Bounds on ground-state correlations in the t–J model on the rectangular lattice at n = 3/5

Spin-½ electrons move on an infinite two-dimensional lattice, and the operators c are projected so that no site is doubly occupied. The bond vectors, in the lattice basis, are of two types:
  α (chains): (1,0), with t = 1, J = 0.5
  β (between chains): (0,1), with t = 0.7, J = 0.24
Each site has four bonds.

  H = Σ_bonds [−t T_ij + J(S_i·S_j − (1/4) n_i n_j)],

with T_ij = Σ_σ (c†_iσ c_jσ + h.c.), n_i = n_i↑ + n_i↓ and S_i the spin at i. There are n = 3/5 electrons per site, and e is the ground-state energy per site. What can be proved about ⟨S(00)·S(01)⟩ and ⟨n(00) n(10)⟩ and about other local means, in any ground state averaged over the translations and point symmetries of H? Sites are named by position, so 10 is the site at (1,0).

Bounds and proved ranges are rounded outwards (lower ends down, upper ends up), and a tiny safety margin can shift even round values. Percentages and ratios come from the printed numbers.

Averaging also over spin rotations changes none of the means bounded here. The state's expectation values (moments) have the given density, and obey four more kinds of constraint. Minimizing and maximizing a mean over all symmetric moments that do so is a semidefinite program, whose dual certifies the range.

Positivity: ⟨O†O⟩ ≥ 0 for every O on one bond, and for all linear combinations of the following. Operators are taken from windows: those of radius 0 to 3, counted in bonds, around the sites 00 10 hold 2, 8, 18 and 32 sites. The largest supplies c_i. That of radius 1 supplies S_i; n_i; c†_i c_j; c_i c_j; ñ_i c_j; S_i c_j; S_i S_j; S_i c_l. Here a pair i, j is a bond; l is two bonds from i; ñ_i = n_i − 2/3. Adjoints and all spin components are included. Positivity is also imposed for all O on the sites 00 01 10 11. These involve 597 moments and give e ≥ −0.945.

Energy: a ground state lies below every trial state. Uncorrelated sites, filled at random, have energy about −0.067. A Fermi sea with one fixed spin direction on each site (a net spin of 0.30 per site) gives e ≤ −0.691. Separate strips holding 7/8 of the bonds, in matrix-product states of bond dimension 120, give e ≤ −0.786. So the moments' energy is held below −0.786.

Stationarity: ⟨[H, O]⟩ = 0 for every number-conserving O. A search among O of low degree gave three independent equations with no new moments.

Stability: the state is a ground state of H − μN for some chemical potential μ, so ⟨O†[H − μN, O]⟩ ≥ 0. This is imposed for linear combinations of one-site operators from the window of radius 1. Since μ is unknown, they have to conserve N. For Hermitian O it is the sum rule ⟨[O, [H, O]]⟩ ≥ 0:
  O = n(00) gives 1.4⟨T(00,01)⟩ + 2⟨T(00,10)⟩ ≥ 0;
  O = Sᶻ(00) gives 0.35⟨T(00,01)⟩ − 0.32⟨S(00)·S(01)⟩ + 0.5⟨T(00,10)⟩ − (2/3)⟨S(00)·S(10)⟩ ≥ 0.

The table has the proved ranges as constraints are added, and then as some are weakened again.
constraints | ⟨S(00)·S(01)⟩ | ⟨n(00) n(10)⟩ | seconds
single bonds and energy | −0.451 to 0.151 | 0.199 to 0.601 | <0.1
positivity and energy | −0.233 to 0.104 | 0.210 to 0.449 | 5
+ stationarity | −0.233 to 0.104 | 0.210 to 0.449 | 5
+ stability | −0.233 to 0.104 | 0.210 to 0.449 | 5
all four, with the mean-field ceiling −0.691 | −0.252 to 0.117 | 0.202 to 0.492 | 5
no energy ceiling | −0.301 to 0.144 | 0.199 to 0.601 | 4
no energy ceiling and no stability | −0.301 to 0.151 | 0.199 to 0.601 | 3
For ⟨S(00)·S(01)⟩, stationarity leaves the range as it is. With no ceiling it is 1.3 times as wide. For ⟨n(00) n(10)⟩, stationarity leaves the range as it is. With no ceiling it is 1.7 times as wide.

With all constraints, the proved ranges are these, beside uncertified values.
mean | bonds apart | proved range | best trial state | mean field
⟨T(00,01)⟩ | 1 | −0.005 to 0.659 | 0.287 | 0.260
⟨T(00,10)⟩ | 1 | 0.169 to 0.655 | 0.475 | 0.509
⟨T(00,20)⟩ | 2 | −0.407 to 0.534 | 0.051 | −0.072
⟨T(00,02)⟩ | 2 | −0.505 to 0.524 | −0.016 | 0.022
⟨T(00,11)⟩ | 2 | −0.158 to 0.353 | 0.118 | −0.081
⟨S(00)·S(01)⟩ | 1 | −0.233 to 0.104 | −0.053 | 0.086
⟨S(00)·S(10)⟩ | 1 | −0.229 to 0.085 | −0.078 | 0.074
⟨S(00)·S(11)⟩ | 2 | −0.226 to 0.107 | −0.024 | 0.090
⟨S(00)·S(20)⟩ | 2 | −0.334 to 0.128 | −0.011 | 0.090
⟨S(00)·S(02)⟩ | 2 | −0.364 to 0.138 | 0.005 | 0.090
⟨n(00) n(10)⟩ | 1 | 0.210 to 0.449 | 0.310 | 0.295
⟨n(00) n(01)⟩ | 1 | 0.211 to 0.476 | 0.337 | 0.343
⟨n(00) n(11)⟩ | 2 | 0.224 to 0.498 | 0.354 | 0.358
⟨n(00) n(02)⟩ | 2 | 0.171 to 0.550 | 0.358 | 0.360
⟨n(00) n(20)⟩ | 2 | 0.195 to 0.519 | 0.352 | 0.359

The sign of the spin correlation is left open for ⟨S(00)·S(01)⟩, ⟨S(00)·S(10)⟩, ⟨S(00)·S(11)⟩, ⟨S(00)·S(20)⟩ and ⟨S(00)·S(02)⟩. The ranges exclude none of the mean-field values. The energy itself is known to 22% of the 0.719 gained over the uncorrelated sites: −0.945 ≤ e ≤ −0.786.